Ground-state conditions on ⟨X⟩ for the mixed-field Ising antiferromagnet on the simple cubic lattice, g = 3, h = 5

Spins 1/2 with Pauli matrices X, Y, Z sit on the infinite simple cubic lattice. Its 3D cell has one site (A), and A(1,0,0) is A shifted by (1,0,0) cells. Each cell's three bonds are equivalent, with J = 1: A–A(1,0,0), A–A(0,1,0), A–A(0,0,1).
H = Σ J ZᵢZⱼ − h Σ Xᵢ − g Σ Zᵢ counts each bond once, with g = 3 and h = 5. Bound x, the mean of ⟨X⟩ over the sites, from both sides, for every periodic state that has the least energy per site, e.

Bounds and ranges are rounded outwards (lower ends down, upper ends up). Widths and percentages come from the printed numbers.

Let z be the mean of ⟨ZZ⟩ over the bonds, x that of ⟨X⟩ over the sites and m that of ⟨Z⟩ over the sites. Then e = 3z − 5x − 3m. A ground state is stationary, ⟨[H, O]⟩ = 0 for any local O. It is also stable, ⟨P†[H, P]⟩ ≥ 0, as no local operator P can lower its energy (Bratteli–Kishimoto–Robinson). Both conditions are linear in the state, so they survive averaging over symmetries.

Call A site 0 and its neighbours A(1,0,0), A(−1,0,0), A(0,1,0), A(0,−1,0), A(0,0,1), A(0,0,−1) sites 1 to 6. Then
  [H, Z₀]/2i = 5Y₀
  [H, Y₀]/2i = 3X₀ − 5Z₀ − X₀Z₁ − X₀Z₂ − X₀Z₃ − X₀Z₄ − X₀Z₅ − X₀Z₆
For P = aZ₀ + ibY₀, stability reads a²(5x) + 2ab(5) + b²(3m + 5x − 6z) ≥ 0 for all real a and b. In particular a = ±b gives 10x + 3m − 6z + 10 ≥ 0 and 10x + 3m − 6z − 10 ≥ 0.
Stationarity of Y₀Z₁, with equivalent strings merged, is
  −x + 3⟨X₀Z₁⟩ + 5⟨Y₀Y₁⟩ − 5z − ⟨X₀Z₁Z₂⟩ − 4⟨X₀Z₁Z₃⟩ = 0.

Any state bounds e from above. These repeat a unit along the given cell vectors, perhaps with commuting or disjoint gates on top, so that interval arithmetic can evaluate them on the infinite lattice.
optimized unit | repeated by | e ≤
two unentangled spins | (1,1,0) (1,0,1) (0,1,1) | −5.4180
two spins with 6 commuting gates exp(−iθSᶻSᶻ), one a bond, in local axes | (1,1,0) (1,0,1) (0,1,1) | −5.5252
one 16-site cluster | (2,−2,0) (1,1,2) (1,1,−2) | −5.4801
one 12-site cluster joined by three 4-site gates | (2,0,−2) (1,0,2) (0,2,0) | −5.5177

The matrix ⟨P†Q⟩ over any list of operators is positive semidefinite in every state. A ground state averaged over symmetries keeps its energy, so entries can be equated under translations and 48 point operations, and many vanish or coincide by spin symmetries and time reversal. Optimizing over the remaining entries, or moments, is a semidefinite program, whose dual certificate is verified in interval arithmetic. The list is centred on A, with 1 included, and reach is the sum of an operator's sites' distances from the centre, in bonds. This positivity uses X, Y, Z to reach 2 (75); H's own bond strings to reach 5 (114); other Pauli strings on bonds to reach 1 (48). Stability uses X, Y, Z to reach 1 (21); bond strings to reach 1 (54). The equations come from those short products O of two listed operators whose commutator needs no new moment. Each row minimizes and maximizes x, and also e where no trial energy is assumed.
row | constraints | moments | equations | x | width, of the possible 2 | e | seconds for x
1 | positivity, and e at most the unentangled state's | 267 | 0 | 0.745 to 0.985 | 12% | ≥ −5.5533 | 2
2 | positivity, and e at most the best trial state's | 267 | 0 | 0.849 to 0.959 | 5.5% | ≥ −5.5533 | 2
3 | positivity and stationarity, with no trial state | 267 | 13 | −0.601 to 0.943 | 77% | −5.5528 to 7.3582 | 2
4 | row 3, and stability for P on one site | 267 | 13 | 0.836 to 0.943 | 5.4% | −5.5528 to −5.4061 | 2
5 | row 3, and stability for sums of one-site operators | 267 | 13 | 0.871 to 0.943 | 3.6% | −5.5528 to −5.5051 | 2
6 | row 5, with bond strings in those sums | 350 | 27 | 0.900 to 0.943 | 2.2% | −5.5524 to −5.5261 | 2
7 | row 6 without stationarity | 350 | 0 | 0.884 to 0.944 | 3.0% | −5.5533 to −5.5232 | 3
8 | row 6, and e at most the best trial state's | 350 | 27 | 0.900 to 0.943 | 2.2% | ≥ −5.5524 | 2
9 | row 8 with longer lists | 821 | 89 | 0.916 to 0.941 | 1.3% | ≥ −5.5442 | 7

Row 9 takes X, Y, Z to reach 3 (189) for positivity and X, Y, Z to reach 2 (75) for stability. The trial energy alone (row 2) leaves a window of 0.11, stability and stationarity alone (row 6) leave 0.043, and together (row 8) they leave 0.043. With no wavefunction at all, the conditions prove e ≤ −5.5261, which beats every trial state here.

The rows' certificates aren't printed. Row 9 gives the best lower bound on e, and row 6 the best upper one. So −5.5442 ≤ e ≤ −5.5261, which is 0.1081 to 0.1262 below the unentangled state's −5.4180. Diagonalizing 16 sites with periods (2,−2,0) (1,1,2) (1,1,−2) gives an uncertified −5.5667, which the lower bound rules out for the infinite lattice.
The result is 0.916 ≤ x ≤ 0.941, from row 9. The unentangled state has 0.903, which is ruled out, and the best trial state has 0.945, which is ruled out. Row 8 also bounds other symmetry-averaged means:
mean | proved range
z | −0.111 to −0.020
m | 0.233 to 0.253
ZZ on A–A(1,1,0) (2 steps apart) | 0.074 to 0.173
ZZ on A–A(2,0,0) (2 steps apart) | 0.052 to 0.174
ZZ on A–A(1,1,1) (3 steps apart) | −0.074 to 0.091
ZZ on A–A(2,1,0) (3 steps apart) | −0.068 to 0.086

At other fields, row 6 needs no trial state to give:
h | x | e | width of e's range, relative to its lower end
2 | 0.418 to 0.860 | −3.4359 to −2.7452 | 20%
3 | 0.602 to 0.901 | −3.9632 to −3.6566 | 7.7%
4 | 0.775 to 0.926 | −4.6797 to −4.5848 | 2.0%
6 | 0.943 to 0.954 | −6.4883 to −6.4776 | 0.16%
7 | 0.958 to 0.962 | −7.4425 to −7.4370 | 0.074%
9 | 0.971 to 0.973 | −9.3757 to −9.3737 | 0.021%